A donor with mass ratio 0.25: a two-sided bound from Temple's inequality, and the terms that raise the lower bound

An electron moves at distance r from a charge 1 fixed at the origin, and at distance ρ from the z axis. Its mass is 0.25 along z and 1 across, so throughout, the z terms of ∇² and of products of gradients are divided by 0.25. E is the ground-state energy. In the crystal's effective atomic units
  H = −∇²/2 + V, with V = −1/r.
The task is to bound E from both sides, without a basis set. Proved bounds are rounded outwards at each step, starting from unrounded values. The window and the final percentages come from the printed energies, and a number after “at most” is rounded up.

The configurations are 0 ≤ ρ ≤ r. The lowest state is unique and has no nodes, so it is a function of r and ρ. With Δ = ∇²,
  |∇r|² = 4 − 3ρ²/r², |∇ρ|² = 1, ∇r·∇ρ = ρ/r, Δr = 2/r + 3ρ²/r³, Δρ = 1/ρ.

Let E₁ be the next level among states of this form, or the start of their continuum if there is none. On these states (H − E)(H − E₁) ≥ 0, as no level lies between. For a trial state with mean ⟨H⟩ < E₁ and variance σ² = ⟨H²⟩ − ⟨H⟩², that gives
  ⟨H⟩ − σ²/(E₁ − ⟨H⟩) ≤ E ≤ ⟨H⟩ (Temple's inequality).
E₁ may be replaced by a proved lower bound that is still above ⟨H⟩, but not by a variational estimate, which is too high. So first bound E₁ from below.

Raising the mass to 1 in every direction can only lower its levels. It is then hydrogen-like, with levels −1/(2n²), and among all states with this symmetry there is one with n = 1 below those with n = 2. This proves E₁ ≥ −0.125.

So use E₁ ≥ −0.125. Now take ψ = P exp(−S). For any function g,
  H(g exp(−S)) = (Wg + ∇S·∇g − Δg/2) exp(−S), with W = V + ΔS/2 − |∇S|²/2.
The variance is the mean square of Hψ/ψ − ⟨H⟩, the deviation of the local energy. Each round shows how much of it lies in a few regions, but chooses its term by scanning a fixed list of 19 terms for P. A constant in a denominator is tried at two values, and the better is used. Terms are ranked by the lower bound that they give. The best term, one of the next four, the one with the lowest ⟨H⟩ and a few drawn at random are shortlisted and optimized more thoroughly, and the best of them is kept. A large variational calculation, which is no part of the proof, is done first to set the regions and the constants, to measure gains and to judge when to stop.
The tables below are only computed. Those of the shortlists use unrounded values, and leave out near-ties with the best. For each state that is kept, P is optimized again after S is rounded, and ⟨H⟩ and σ² are enclosed by quadrature with rigorous error bounds.

Start with S = 0.3r and P = 1. The local energy is
  W = −0.7/r + 0.45ρ²/r³ − 0.18 + 0.135ρ²/r²,
so its mean and variance follow from those of its terms, which are shown rounded:
  term | mean | covariances with the terms so far
  1/r | 0.3000 | 0.09000
  ρ²/r³ | 0.2000 | 0.06000, 0.05600
  ρ²/r² | 0.6667 | 0.00000, 0.02667, 0.08889
Then ⟨H⟩ ≈ −0.21000 and σ² ≤ 0.0226. Temple's correction is at most 0.0226/0.0849 ≤ 0.267, which proves −0.478 ≤ E ≤ −0.2099.

Round 1. Of four regions, which may overlap, those with the most variance are:
  region | probability | share of σ² | mean deviation there
  r < 0.8 | 1% | 46% | −0.66
  ρ < 0.4 | 1% | 46% | −0.62
  ρ > 3 | 57% | 19% | 0.074
With S = αr, some shortlisted terms for P have these values of ∇S·∇g − Δg/2:
  g = rρ⁴: −8rρ² − 5ρ⁴/r − 3ρ⁶/(2r³) − 3αρ⁶/r² + 8αρ⁴
  g = ρ²/r: −2/r − ρ²/r³ + 9ρ⁴/(2r⁵) − 2αρ²/r² + 3αρ⁴/r⁴
  g = ρ⁴/r: −8ρ²/r + ρ⁴/r³ + 9ρ⁶/(2r⁵) + 3αρ⁶/r⁴
With all the parameters optimized again for each shortlisted term:
  term | its coefficient | ⟨H⟩ | σ² | lower bound
  rρ⁴ in P | no gain (meaning under about 1% of what is left to gain)
  ρ²/(r(5 + r)) in P | −0.86 | −0.2793 | 0.0111 | −0.351
  ρ²/r in P | −0.14 | −0.2878 | 0.0106 | −0.353
  ρ⁴/r in P | −0.00034 | −0.2197 | 0.0233 | −0.466
Keep ρ²/(r(5 + r)) in P, although ρ²/r in P gives a lower ⟨H⟩. Rounded, S = 0.44r and P = 1 − 0.9ρ²/(r(5 + r)).
Then ⟨H⟩ ≈ −0.28067 and σ² ≤ 0.0111. Temple's correction is at most 0.0111/0.155 ≤ 0.0717, which proves −0.3524 ≤ E ≤ −0.2806.

Round 2. Of four regions, which may overlap, those with the most variance are:
  region | probability | share of σ² | mean deviation there
  r < 0.8 | 5% | 28% | −0.14
  ρ < 0.4 | 5% | 36% | −0.23
  ρ > 3 | 24% | 16% | 0.078
With S = αr, some shortlisted terms for P have these values of ∇S·∇g − Δg/2:
  g = r² − ρ²: −4 + 8αr − 8αρ²/r
  g = ρ⁴/r³: −8ρ²/r³ − 9ρ⁴/r⁵ + 45ρ⁶/(2r⁷) − 8αρ⁴/r⁴ + 9αρ⁶/r⁶
  g = ρ⁴: 4αρ⁴/r − 8ρ²
  g = ρ⁶/r⁵: −18ρ⁴/r⁵ − 25ρ⁶/r⁷ + 105ρ⁸/(2r⁹) − 14αρ⁶/r⁶ + 15αρ⁸/r⁸
With all the parameters optimized again for each shortlisted term:
  term | its coefficient | ⟨H⟩ | σ² | lower bound
  r² − ρ² in P | 0.014 | −0.27782 | 0.00932 | −0.3388
  ρ⁴/r³ in P | 0.055 | −0.28455 | 0.00536 | −0.3181
  ρ²/(1 + r) in P | −0.050 | −0.28682 | 0.00963 | −0.3463
  ρ⁴ in P | no gain
  ρ⁶/r⁵ in P | 0.024 | −0.28557 | 0.00633 | −0.3250
Keep ρ⁴/r³ in P, although ρ²/(1 + r) in P gives a lower ⟨H⟩. Rounded, S = 0.45r and P = 1 − 1.5ρ²/(r(5 + r)) + 0.06ρ⁴/r³.
Then ⟨H⟩ ≈ −0.28359 and σ² ≤ 0.00557. Temple's correction is at most 0.00557/0.158 ≤ 0.0353, which proves −0.3189 ≤ E ≤ −0.2835.

Round 3. Of four regions, which may overlap, those with the most variance are:
  region | probability | share of σ² | mean deviation there
  r > 5 | 14% | 27% | 0.04
  ρ < 0.4 | 5% | 22% | −0.10
  ρ > 3 | 23% | 37% | 0.080
With S = αr, some shortlisted terms for P have these values of ∇S·∇g − Δg/2:
  g = 1/(5 + r): 1/(r(5 + r)²) + 3ρ²/(2r³(5 + r)²) − 4α/(5 + r)² + 3αρ²/(r²(5 + r)²) − 4/(5 + r)³ + 3ρ²/(r²(5 + r)³)
  g = ρ²/(20 + r²): −2/(20 + r²) + 2αρ²/(r(20 + r²)) + 10ρ²/(20 + r²)² − 8αrρ²/(20 + r²)² + 6αρ⁴/(r(20 + r²)²) − 16r²ρ²/(20 + r²)³ + 12ρ⁴/(20 + r²)³
With all the parameters optimized again for each shortlisted term:
  term | its coefficient | ⟨H⟩ | σ² | lower bound
  ρ²/r in P | −0.11 | −0.29365 | 0.00286 | −0.3106
  1/(5 + r) in P | 16 | −0.29142 | 0.00238 | −0.3057
  ρ²/(20 + r²) in P | −0.43 | −0.29286 | 0.00286 | −0.3099
  rρ⁴ in P | no gain
  ρ⁴/r in P | −0.00050 | −0.28786 | 0.00472 | −0.3168
  ρ⁶/r⁵ in P | −0.019 | −0.28298 | 0.00530 | −0.3165
Keep 1/(5 + r) in P, although ρ²/r in P gives a lower ⟨H⟩. Rounded, S = 0.32r and P = 1 − 5.4ρ²/(r(5 + r)) + 0.2ρ⁴/r³ + 15/(5 + r).
Then ⟨H⟩ ≈ −0.29127 and σ² ≤ 0.00242. Temple's correction is at most 0.00242/0.166 ≤ 0.0146, which proves −0.3059 ≤ E ≤ −0.2912.

Round 4. Of four regions, which may overlap, those with the most variance are:
  region | probability | share of σ² | mean deviation there
  r > 5 | 14% | 28% | 0.056
  ρ < 0.4 | 6% | 29% | −0.08
  ρ > 3 | 18% | 30% | 0.052
With S = αr, some shortlisted terms for P have these values of ∇S·∇g − Δg/2:
  g = 1/(1 + r): 1/(r(1 + r)²) + 3ρ²/(2r³(1 + r)²) − 4α/(1 + r)² + 3αρ²/(r²(1 + r)²) − 4/(1 + r)³ + 3ρ²/(r²(1 + r)³)
  g = r: −1/r − 3ρ²/(2r³) + 4α − 3αρ²/r²
With all the parameters optimized again for each shortlisted term:
  term | its coefficient | ⟨H⟩ | σ² | lower bound
  ρ²/r in P | no gain
  ρ⁶/r⁵ in P | −0.32 | −0.29207 | 0.00159 | −0.3016
  1/(1 + r) in P | −0.14 | −0.29292 | 0.00208 | −0.3053
  r in P | −0.036 | −0.29369 | 0.00196 | −0.3053
  rρ⁴ in P | no gain
Keep ρ⁶/r⁵ in P, although r in P gives a lower ⟨H⟩. Rounded, S = 0.29r and P = 1 − 16ρ²/(r(5 + r)) + ρ⁴/r³ + 49/(5 + r) − 0.25ρ⁶/r⁵.
Then ⟨H⟩ ≈ −0.291645 and σ² ≤ 0.00166. Temple's correction is at most 0.00166/0.166 ≤ 0.0100, which proves −0.30165 ≤ E ≤ −0.29164.

Round 5. Of four regions, which may overlap, those with the most variance are:
  region | probability | share of σ² | mean deviation there
  r > 5 | 13% | 51% | 0.060
  ρ < 0.4 | 6% | 21% | −0.050
  ρ > 3 | 16% | 48% | 0.045
With S = αr, some shortlisted terms for P have these values of ∇S·∇g − Δg/2:
  g = r²ρ²: −2r² − 10ρ² + 10αrρ² − 6αρ⁴/r
  g = ρ⁶/r⁴: −18ρ⁴/r⁴ − 12ρ⁶/r⁶ + 36ρ⁸/r⁸ − 10αρ⁶/r⁵ + 12αρ⁸/r⁷
With all the parameters optimized again for each shortlisted term:
  term | its coefficient | ⟨H⟩ | σ² | lower bound
  r²ρ² in P | −0.000042 | −0.29334 | 0.00128 | −0.3010
  ρ⁶/r⁴ in P | −0.0094 | −0.29302 | 0.00135 | −0.3011
  ρ⁴ in P | −0.000061 | −0.29346 | 0.00123 | −0.3007
  r in P | −0.074 | −0.29501 | 8.84×10⁻⁴ | −0.3002
Keep r in P. Rounded, S = 0.3r and P = 1 − 5.9ρ²/(r(5 + r)) + 0.385ρ⁴/r³ + 14/(5 + r) − 0.1ρ⁶/r⁵ − 0.07r.
Then ⟨H⟩ ≈ −0.295097 and σ² ≤ 8.83×10⁻⁴. Temple's correction is at most 8.83×10⁻⁴/0.170 ≤ 0.00520, which proves −0.30030 ≤ E ≤ −0.29509.
Only five rounds were planned, so stop here.

The window is 0.0052 wide, at most 1.8% of the binding energy below the continuum at 0. The large variational calculation gives E ≈ −0.29636 and E₁ ≤ −0.076 (computed). So 76% of the window lies below E, and a better bound on E₁ could cut Temple's correction by at most 23%.